A few dressed operators in place of all of T1 and T2: 12 electrons in 8 orbitals of Ni(NH₂)O⁻ with its Ni–O bond stretched to 1.85 Å

Ni(NH₂)O⁻, linear at the metal, with its Ni–O bond stretched from 1.62 to 1.85 Å. It lies in the yz plane. We keep 12 electrons in 8 localized ROHF/def2-SVP orbitals of the triplet, and freeze the other 34. Filled in the mean field: 1 = sp(N), 2 = dyz(Ni), 3 = d(Ni), 4 = dxy(Ni), 5 = σ(Ni–O). Half filled: 6 = d′(Ni), 7 = dxz(Ni). Empty: 8 = σ*(Ni–O).

H = Σ h_pq E_pq + ½ Σ (pq|rs)(E_pq E_rs − δ_qr E_ps), where E_pq = a_p†a_q + b_p†b_q, and a and b annihilate up and down electrons. Our bounds are for this finite model, defined by these rounded integrals, with h_pq = h_qp, (pq|rs) = (qp|rs) = (rs|pq) and all others zero. Repulsion integrals under 8 were replaced by their mean field. All energies are in millihartree.
h11 = −4500, h22 = −8476, h33 = −8282, h44 = −8418, h55 = −4336, h66 = −8350, h77 = −8417, h88 = −3757, h13 = −127, h15 = −167, h16 = −363, h18 = −151, h35 = −287, h36 = 130, h38 = −897, h56 = −395, h58 = −276, h68 = −636
(11|11) = 697, (11|22) = 375, (11|33) = 365, (11|44) = 357, (11|55) = 201, (11|66) = 361, (11|77) = 372, (11|88) = 304, (22|22) = 1025, (22|33) = 916, (22|44) = 944, (22|55) = 380, (22|66) = 962, (22|77) = 941, (22|88) = 379, (33|33) = 975, (33|44) = 929, (33|55) = 374, (33|66) = 901, (33|77) = 951, (33|88) = 377, (44|44) = 1022, (44|55) = 367, (44|66) = 950, (44|77) = 940, (44|88) = 377, (55|55) = 650, (55|66) = 371, (55|77) = 383, (55|88) = 379, (66|66) = 1000, (66|77) = 920, (66|88) = 377, (77|77) = 1016, (77|88) = 379, (88|88) = 311
(18|18) = 44, (23|23) = 41, (24|24) = 39, (26|26) = 25, (27|27) = 39, (34|34) = 35, (36|36) = 43, (37|37) = 22, (38|38) = 29, (46|46) = 30, (47|47) = 39, (58|58) = 93, (67|67) = 44, (68|68) = 18
(11|13) = 27, (11|15) = 8, (11|18) = −111, (11|38) = 17, (11|56) = 10, (11|58) = 33, (11|68) = 19, (22|13) = 12, (22|15) = 16, (22|16) = 43, (22|18) = 26, (22|35) = 31, (22|38) = 118, (22|56) = 49, (22|58) = 46, (22|68) = 88, (33|15) = 16, (33|16) = 41, (33|18) = 26, (33|35) = 29, (33|36) = −19, (33|38) = 126, (33|56) = 45, (33|58) = 46, (33|68) = 76, (44|15) = 16, (44|16) = 42, (44|18) = 28, (44|35) = 25, (44|36) = −39, (44|38) = 114, (44|56) = 45, (44|58) = 49, (44|68) = 77, (55|15) = −23, (55|16) = 11, (55|18) = 31, (55|35) = 26, (55|38) = 17, (55|58) = −148, (55|68) = 19, (66|13) = 8, (66|15) = 16, (66|16) = 44, (66|18) = 28, (66|35) = 28, (66|36) = −18, (66|38) = 113, (66|56) = 49, (66|58) = 48, (66|68) = 88, (77|13) = 9, (77|15) = 15, (77|16) = 43, (77|18) = 25, (77|35) = 31, (77|36) = −10, (77|38) = 125, (77|56) = 47, (77|58) = 41, (77|68) = 81, (88|16) = 8, (88|35) = 10, (88|38) = 20, (88|58) = −42, (88|68) = 16
(15|58) = 14, (18|58) = −8, (23|26) = −8, (23|47) = 19, (24|67) = 20, (26|47) = −8, (27|34) = −15, (27|46) = −12, (34|46) = 10, (35|38) = 9, (38|56) = 8, (38|68) = 15, (56|68) = 9

Can we bound the energy E of the lowest triplet to within 0.4 with a few well-chosen sums of cubic operators? The variational 2-RDM (two-electron reduced density matrix) lower bound, or bootstrap, is a semidefinite program. Its unknowns are the one- and two-body moments (expectation values), and it minimizes ⟨H⟩ under conditions that the true state meets. The moments that it finds, the minimizer, need not be those of any state. They can be taken real, and averaged over spin rotations and the changes of orbitals' signs that leave H unchanged. For an open shell, averaging over rotations makes the program smaller but the bound weaker. We start with the sum rules ⟨N⟩ = 12, ⟨E_pq N⟩ = 12⟨E_pq⟩ and ⟨S²⟩ = 2, and with ⟨O†O⟩ ≥ 0 for every O that removes two electrons (the P condition), adds two (Q) or moves one (G). The three-index conditions T1 and T2 are large, so we impose them only on a few chosen operators, such as eigenvectors of their matrices at the current minimizer. Each can give a separate inequality, or a row of a small matrix, which covers their combinations too. At each step we try further conditions, shortlist them by their results, and from that list keep the cheapest that meets the target, or else the cheapest that gains at least three quarters as much as the best.

For orbital 1, say, α1 = a1†a1, β1 = b1†b1, α1′ = 1 − α1, n1 = E11, m1 = 2 − n1, q1 = n1 − 1, S1 is its spin, and z1, s1 and d1 project on zero, single and double occupation. A configuration lists the number of electrons in each orbital. The upper bound comes from a trial state, here the lowest triplet eigenvector, at −44889.921. Its main configurations, with their weights rounded down, are 22222110 95.4%, 21212220 1.8%, 22122210 1.4%, 22220112 0.73%, 22221111 0.18%, 22121211 0.07%. Numbers are computed in floating point unless they are called proved. Proved bounds are rounded outwards. Unproved energies and gains can be off by 1 in their last digit, as we round them so that they add up. Working uses the printed numbers, an expectation value given without working uses the unrounded moments, and a 0 may be a small number rounded.

Step 1. P, Q and G give −44892.780, which leaves a gap of 2.859. We show a few of the moments, rounded, in units of 10⁻⁴. We mostly pick ones that differ a lot from the trial state's, or that a test below depends on.
moment | meaning | trial state | minimizer
m3 | holes in d(Ni) | 166 | 375
q6 | excess electrons in d′(Ni) | 343 | 617
s6 | d′(Ni) singly occupied | 9652 | 9379
m5n8 | holes in σ(Ni–O) times electrons in σ*(Ni–O) | 338 | 461
E85 | an electron from σ(Ni–O) to σ*(Ni–O) | 325 | 355
E53² | a pair from d(Ni) to σ(Ni–O) | 32 | 89
E83² | a pair from d(Ni) to σ*(Ni–O) | −364 | −933
Against the trial state, the minimizer changes the terms of H that move no electrons by +5.64. Among the others, it saves most on moving a pair from d(Ni) to σ*(Ni–O) (−1.65), then an electron from σ(Ni–O) to σ*(Ni–O) (−1.32), then a pair from σ(Ni–O) to σ*(Ni–O) (−1.28).

Erdahl's T1 condition is ⟨O†O + OO†⟩ ≥ 0 for any sum O of products of three annihilators. The three-body terms cancel. T2 is like T1, but for products of a creator followed by two annihilators.
We count one eigenvector for each spin multiplet, and mark the quartets with a star. T1's lowest eigenvalues are −47, −27, −21*, −14, −12, −1.4. T2's lowest eigenvalues are −90, −86, −64, −55, −49, −46, −46*, −44, −40. The lowest eigenvector of T2 begins 0.35 b5†b8b5 + 0.33 a8†a8b5 + 0.29 a5†b8a5 + 0.27 b8†b8b5 + 0.25 a5†b3a3. These terms carry 45% of its weight, and on their own give ⟨O†O + OO†⟩ = 4154, so the small terms are what makes it negative.

To find the numbered tests, we scan thousands of simple three-index inequalities at the minimizer, and pick a few that it breaks, favouring short ones with a large estimated gain.

(1) This tests the amplitude for moving a pair from d(Ni) to σ(Ni–O) with the T1 operators u = a5b5a8 and v = a3b3a8, writing (u,v) for ⟨u†v + vu†⟩.
(u,u) = ⟨α5β5α8 + α5′β5′α8′⟩ = ⟨½ n8 + z5 − ½ m5n8⟩ = ½(295) + 89 − ½(461) = 6
(v,v) = ⟨α3β3α8 + α3′β3′α8′⟩ = ⟨½ n8 + z3 − ½ m3n8⟩ = ½(295) + 23 − ½(233) = 54
(u,v) = ⟨a5†b5†b3a3⟩ = ⟨½ E53²⟩ = ½(89) = 44.5
For O = 2u − v, (O,O) = 4(6) + 54 − 4(44.5) = −100, which is impossible. The trial state gives 83.

T2′ extends T2 by letting each of its two squares add its own single annihilators, on any of the same orbitals, to O. Three sets in braces give the orbitals for each of O's three factors. Eigenvectors halfway to the trial state are taken at the mean of its moments and the minimizer's.
A condition's cost is its number of Lagrange multipliers: one for an equation or inequality, and r(r + 1)/2 for each spin block with r rows, which makes 6304 for P, Q and G. Its gain is the rise in the bound when we add it and solve again.
To search for good orbitals for a type of condition, we estimate the gains of many choices, solve with up to three of the most promising, and list the best. Other candidates may just take the orbitals of a numbered test. In all we solve with 11 conditions, and list 10.
condition | cost | gain
lowest T1 eigenvector | 1 | 0.291
lowest T2 eigenvector | 1 | 0.244
(1) with any coefficients | 3 | 0.173
6 lowest T1 eigenvectors as separate inequalities | 6 | 0.546
7 lowest T2 eigenvectors as separate inequalities | 7 | 0.724
6 lowest T1 eigenvectors as one matrix | 16 | 0.594
7 lowest T2 eigenvectors as one matrix | 22 | 0.838
7 lowest T2 eigenvectors halfway to the trial state as one matrix | 22 | 1.118
T1 on {8}{3,5}{1,3,5,6} | 93 | 0.463
T2′ on the commutators [H, a_p] | 300 | 0.000
We keep the 7 lowest T2 eigenvectors halfway to the trial state as one matrix, and the gap falls to 1.741.

Step 2.
moment | meaning | trial state | minimizer
d8 | σ*(Ni–O) doubly occupied | 91 | 114
q6 | excess electrons in d′(Ni) | 343 | 692
s6 | d′(Ni) singly occupied | 9652 | 9304
S7·S8 | spin correlation of dxz(Ni) and σ*(Ni–O) | 6 | 46
E83² | a pair from d(Ni) to σ*(Ni–O) | −364 | −685

T1's lowest eigenvalues are −41, −30, −14*, −13, −12, −6.8, −0.6. T2's lowest eigenvalues are −62, −58, −52, −45, −38, −24, −24, −23*, −22. The lowest eigenvector of T2 begins 0.55 a5†a7b5 − 0.49 a8†b8a7 − 0.30 a5†b7a5 + 0.26 a8†a8b7 + 0.25 b5†b7b5. These terms carry 76% of its weight, and on their own give ⟨O†O + OO†⟩ = 10.

(2) This tests the spins and occupations of dxz(Ni) and σ*(Ni–O) with the T2 operators u = E87a8 and v = n8a7.
(u,u) = ⟨n8 − d8 − 2 S7·S8⟩ = 252 − 114 − 2(46) = 46
(v,v) = ⟨n8 + 2 d8⟩ = 252 + 2(114) = 480
(u,v) = ⟨−½ n8 − d8⟩ = −½(252) − 114 = −240
For O = 2u + v, (O,O) = 4(46) + 480 + 4(−240) = −296, which is impossible. The trial state gives 42.

condition | cost | gain
lowest T1 eigenvector | 1 | 0.074
lowest T2 eigenvector | 1 | 0.099
(2) with any coefficients | 3 | 0.049
7 lowest T1 eigenvectors as separate inequalities | 7 | 0.261
7 lowest T2 eigenvectors as separate inequalities | 7 | 0.371
7 lowest T1 eigenvectors as one matrix | 22 | 0.422
7 lowest T2 eigenvectors as one matrix | 28 | 0.433
7 lowest T2 eigenvectors in one matrix with those kept | 92 | 0.497
T1 on {8}{3,5}{3,5,6,7,8} | 120 | 0.157
We keep the 7 lowest T1 eigenvectors as one matrix, and the gap falls to 1.319.

Step 3.
moment | meaning | trial state | minimizer
q6 | excess electrons in d′(Ni) | 343 | 527
s6 | d′(Ni) singly occupied | 9652 | 9469
q7n8 | excess electrons in dxz(Ni) times electrons in σ*(Ni–O) | 4 | 109
S5·S7 | spin correlation of σ(Ni–O) and dxz(Ni) | 0 | 29
E85² | a pair from σ(Ni–O) to σ*(Ni–O) | −1728 | −1791

T1's lowest eigenvalues are −12, −10, −7.1, −6.0, −2.9, −1.0. T2's lowest eigenvalues are −52, −43, −25, −23, −23, −23, −19, −17, −16. The lowest eigenvector of T2 begins 0.70 a5†a7b5 − 0.36 a5†b7a5 + 0.34 b5†b7b5 + 0.22 a6†a7b6 + 0.21 a7†b7a7. These terms carry 83% of its weight, and on their own give ⟨O†O + OO†⟩ = 165.

(3) This tests the spins and occupations of σ(Ni–O), dxz(Ni) and σ*(Ni–O) with the T2 operators u = E75a8, v = E24a8 and w = E78a5.
(u,u) = ⟨½ m5 + ½ n8 + ½ m5q7 − ½ m5n8 − ½ q7n8 − 2 S5·S7⟩ = −50, which is already impossible
(v,v) = ⟨m4 − ½ m2m4 + ½ m2n8 − ½ m4n8 − 2 S2·S4⟩ = 61
(w,w) = ⟨½ m5 + ½ n8 + ½ m5q7 − ½ m5n8 − ½ q7n8 − 2 S7·S8⟩ = 1
(u,v) = ⟨E42E75⟩ = 39
(u,w) = ⟨−¼ m5 − ¼ n8 − ¼ m5q7 + ¼ m5n8 + ¼ q7n8 + S5·S7 − S5·S8 + S7·S8⟩ = 30
(v,w) = ⟨−½ E42E75⟩ = −19
For O = 7u − 2v − w, (O,O) = 49(−50) + 4(61) + 1 − 28(39) − 14(30) + 4(−19) = −3793, which is impossible. The trial state gives 1528. Mixing in 3793/5321 ≈ 71% of the trial state would repair it, so alone it can close at most that much of the gap.

We solve with 11 conditions, and list 10.
condition | cost | gain
lowest T1 eigenvector | 1 | 0.001
(3) alone | 1 | 0.011
6 lowest T1 eigenvectors as separate inequalities | 6 | 0.094
7 lowest T2 eigenvectors as separate inequalities | 7 | 0.128
6 lowest T1 eigenvectors as one matrix | 21 | 0.097
7 lowest T2 eigenvectors as one matrix | 28 | 0.133
T2 on {2,7}†{8}{4,5,8} | 65 | 0.043
6 lowest T1 eigenvectors in one matrix with those kept | 79 | 0.171
14 lowest T2 eigenvectors as one matrix | 92 | 0.172
7 lowest T2 eigenvectors in one matrix with those kept | 92 | 0.174
We keep the 7 lowest T2 eigenvectors as one matrix, and the gap falls to 1.186.

Step 4.
moment | meaning | trial state | minimizer
q6 | excess electrons in d′(Ni) | 343 | 497
s6 | d′(Ni) singly occupied | 9652 | 9499
q7n8 | excess electrons in dxz(Ni) times electrons in σ*(Ni–O) | 4 | 79
S7·S8 | spin correlation of dxz(Ni) and σ*(Ni–O) | 6 | 27
E81² | a pair from sp(N) to σ*(Ni–O) | −526 | −621
Against the trial state, the minimizer changes the terms of H that move no electrons by +1.61. Among the others, it saves most on moving a pair from sp(N) to σ*(Ni–O) (−0.42), then a pair from σ(Ni–O) to σ*(Ni–O) (−0.40), then a pair from d(Ni) to σ*(Ni–O) (−0.38).

T1's lowest eigenvalues are −9.1, −5.1, −2.9, −1.1, −0.4. T2's lowest eigenvalues are −34, −29, −20, −19, −18, −16, −15, −14, −10. The lowest eigenvector of T2 begins 0.76 a8†b8a7 − 0.39 a8†a8b7 + 0.37 b8†b8b7 + 0.12 a4†a7b4 + 0.12 b7†b8b6. These terms carry 90% of its weight, and on their own give ⟨O†O + OO†⟩ = 0.

(4) This tests the amplitude for moving two electrons from dyz(Ni) and σ(Ni–O) to dxy(Ni) and dxz(Ni) with the T2 operators u = E78a5 and v = E24a8.
(u,u) = ⟨½ m5 + ½ n8 + ½ m5q7 − ½ m5n8 − ½ q7n8 − 2 S7·S8⟩ = ½(193) + ½(223) + ½(44) − ½(358) − ½(79) − 2(27) = −42.5, which is already impossible
(v,v) = ⟨m4 − ½ m2m4 + ½ m2n8 − ½ m4n8 − 2 S2·S4⟩ = 277 − ½(244) + ½(41) − ½(92) − 2(61) = 7.5
(u,v) = ⟨−½ E42E75⟩ = −½(−8) = 4
For O = 7u − v, (O,O) = 49(−42.5) + 7.5 − 14(4) = −2131, which is impossible. The trial state gives 891.

We solve with 11 conditions, and list 10.
condition | cost | gain
(4) with any coefficients | 3 | 0.014
5 lowest T1 eigenvectors as separate inequalities | 5 | 0.077
3 lowest T1 eigenvectors halfway to the trial state as one matrix | 6 | 0.091
7 lowest T2 eigenvectors as separate inequalities | 7 | 0.031
5 lowest T1 eigenvectors as one matrix | 15 | 0.097
7 lowest T2 eigenvectors as one matrix | 28 | 0.044
7 lowest T2 eigenvectors halfway to the trial state as one matrix | 28 | 0.049
5 lowest T1 eigenvectors in one matrix with those kept | 67 | 0.161
T1 on {8}{1,3,5}{1,3,5,6} | 141 | 0.011
7 lowest T2 eigenvectors in one matrix with those kept | 211 | 0.115
We keep the 5 lowest T1 eigenvectors in one matrix with those kept, and the gap falls to 1.025.

Step 5.
moment | meaning | trial state | minimizer
d8 | σ*(Ni–O) doubly occupied | 91 | 103
q6 | excess electrons in d′(Ni) | 343 | 497
s6 | d′(Ni) singly occupied | 9652 | 9499
S7·S8 | spin correlation of dxz(Ni) and σ*(Ni–O) | 6 | 18
E81² | a pair from sp(N) to σ*(Ni–O) | −526 | −612

T1's lowest eigenvalues are −4.9, −2.3, −1.4, −0.9. T2's lowest eigenvalues are −26, −23, −20, −19, −19, −14, −13, −13, −13. The lowest eigenvector of T2 begins 0.70 a8†b8a7 + 0.36 b8†b8b7 − 0.34 a8†a8b7 − 0.21 a7†b8a6 − 0.20 b7†b8b6. These terms carry 82% of its weight, and on their own give ⟨O†O + OO†⟩ = −13.

(5) This tests the spins and occupations of dxz(Ni) and σ*(Ni–O) with the T2 operators u = E87a8, v = n8a7 and w = E24a8.
(u,u) = ⟨n8 − d8 − 2 S7·S8⟩ = 226 − 103 − 2(18) = 87
(v,v) = ⟨n8 + 2 d8⟩ = 226 + 2(103) = 432
(w,w) = ⟨m4 − ½ m2m4 + ½ m2n8 − ½ m4n8 − 2 S2·S4⟩ = 294 − ½(237) + ½(70) − ½(97) − 2(59) = 44
(u,v) = ⟨−½ n8 − d8⟩ = −½(226) − 103 = −216
(u,w) = ⟨E42E87⟩ = −23
(v,w) = ⟨−½ E42E87⟩ = −½(−23) = 11.5
For O = 4u + 2v + w, (O,O) = 16(87) + 4(432) + 44 + 16(−216) + 8(−23) + 4(11.5) = −430, which is impossible. The trial state gives 169.

condition | cost | gain
4 lowest T1 eigenvectors as separate inequalities | 4 | 0.005
(5) with any coefficients | 6 | 0.005
7 lowest T2 eigenvectors as separate inequalities | 7 | 0.041
4 lowest T1 eigenvectors as one matrix | 10 | 0.005
7 lowest T2 eigenvectors as one matrix | 28 | 0.047
14 lowest T2 eigenvectors as one matrix | 105 | 0.113
4 lowest T1 eigenvectors in one matrix with those kept | 121 | 0.018
T1 on {8}{1,5,8}{1,3,5,6} | 151 | 0.000
7 lowest T2 eigenvectors in one matrix with those kept | 211 | 0.117
We keep the 14 lowest T2 eigenvectors as one matrix, and the gap falls to 0.912.

Step 6.
moment | meaning | trial state | minimizer
m4 | holes in dxy(Ni) | 184 | 337
q6 | excess electrons in d′(Ni) | 343 | 580
s6 | d′(Ni) singly occupied | 9652 | 9416
E83 | an electron from d(Ni) to σ*(Ni–O) | −58 | −73
E81² | a pair from sp(N) to σ*(Ni–O) | −526 | −596

T1's lowest eigenvalues are −2.2, −1.3, −0.8. T2's lowest eigenvalues are −16, −15, −14, −13, −10, −10, −10, −8.2, −8.2. The lowest eigenvector of T2 begins 0.72 a8†b8a2 − 0.40 a8†a8b2 + 0.33 b8†b8b2 + 0.27 a3†b3a2 − 0.18 a2†b2a2. These terms carry 89% of its weight, and on their own give ⟨O†O + OO†⟩ = 315.

We solve with 9 conditions, and list 8.
condition | cost | gain
3 lowest T1 eigenvectors as separate inequalities | 3 | 0.008
3 lowest T1 eigenvectors as one matrix | 6 | 0.015
7 lowest T2 eigenvectors as separate inequalities | 7 | 0.047
7 lowest T2 eigenvectors as one matrix | 28 | 0.049
T2 on {2}†{5,8}{3,6,8} | 81 | 0.004
14 lowest T2 eigenvectors as one matrix | 105 | 0.086
3 lowest T1 eigenvectors in one matrix with those kept | 106 | 0.036
7 lowest T2 eigenvectors in one matrix with those kept | 596 | 0.133
We keep the 7 lowest T2 eigenvectors in one matrix with those kept, and the gap falls to 0.779.

We stop here, at our limit of six steps.

These six additions cost 840, and fall short of the target. Leaving out each addition in turn would lose 0.000, 0.000, 0.000, 0.154, 0.000 and 0.133. For comparison, P, Q and G would leave 1.425 with all of T1 at a cost of 15792, or 0.097 with all of T2′ at a cost of 164856.

For the member of the multiplet with Sz = S, which S₊ annihilates, instead of the average over rotations, P, Q and G alone would cost 18200 and leave an energy gap of 0.706.

For the conditions that we kept, the Lagrange multipliers write H as a constant plus terms with nonnegative expectation values (a sum-of-squares certificate, too long to print). Rounding them and the trial state, checking in exact arithmetic and rounding the result outwards proves −44890.700 ≤ E ≤ −44889.920.
Evaluating the certificate in the trial state shows where the remaining gap is, rounded so as to add up: 0.003 in P, 0.175 in Q, 0.213 in G, 0.047 in step 1's addition, 0.126 in step 4's addition and 0.215 in step 6's addition. The other conditions have under 0.001 each.